Quantum Max Cut on a graph with 4 vertices and 5 edges, with weights

On 4 qubits, hᵢⱼ = (1 − SWAPᵢⱼ)/2 projects on a singlet. Bound the top eigenvalue λ of Σ w hᵢⱼ over the 5 edges:
w = 3 on 1–2, 1–4
w = 2 on 2–4
w = 1 on 2–3, 3–4

Bounds are rounded outwards (lower ones down, upper ones up). Percentages come from the printed bounds, and the share of λ that the matching achieves is rounded down.

Any state's score bounds λ from below. A maximum cut, {1,3} | {2,4}, misses 2–4, and scores 8/2 as a product state. Singlets on the matching 1–4, 2–3 leave 1/4 on the other edges, and score 4 + 6/4 = 5.5.

From above, a star of d edges has Σh ≤ (d+1)/2, so the positive parts of 2⟨h⟩ − 1 form a fractional matching. Its dual, yᵢ + yⱼ ≥ w with y = 2 on {1} and 1 on {2,4} (0 elsewhere), gives λ ≤ (10 + 4)/2 = 7.

Squares of Hermitian operators are nonnegative, and expand by h² = h and {hᵢⱼ, hᵢₖ} = (hᵢⱼ + hᵢₖ − hⱼₖ)/2.
  (3 − 2(h₂₃ + h₃₄))² = 9 − 6(h₂₃ + h₃₄) − 2h₂₄, weight 1
  (3 − 2(h₁₂ + h₁₄ + h₂₄))² = 9 − 6(h₁₂ + h₁₄ + h₂₄), weight 3
The weighted sum is ≥ 0, with constant 9 + 3×9 = 36. Each coefficient of −h should reach 6w:
  1–2, 1–4: 3×6 = 18
  2–3, 3–4: 6
  2–4: 2 + 3×6 = 20
So λ ≤ 36/6 = 6.

An eigenstate of total spin 0 attains this, so λ = 6 exactly, and the stars are 17% off. At level k of a hierarchy, a semidefinite program finds the best sum of squares of degree-k polynomials in Paulis or swaps:
  Pauli level 1 (4 moments): λ ≤ 7.0001, 17% off
  swap level 1 (6 moments): λ ≤ 6.00001, <0.001% off

Total spin 2 scores 0. For each lower total spin S, the top eigenvalue, and its bound from swap level 1 with ⟨hS²⟩ = S(S+1)⟨h⟩ imposed:
  S = 1, irrep [3,1], dimension 4 − 1 = 3: x/2 ≈ 4.732, where x² − 12x + 24 = 0; bound 4.733
  S = 0, irrep [2,2], dimension 6 − 4 = 2: 6; bound 6.001
Only S = 0 has a bound reaching λ.

By the printed squares alone, the matching achieves 5.5/6 ≥ 91.6% of λ.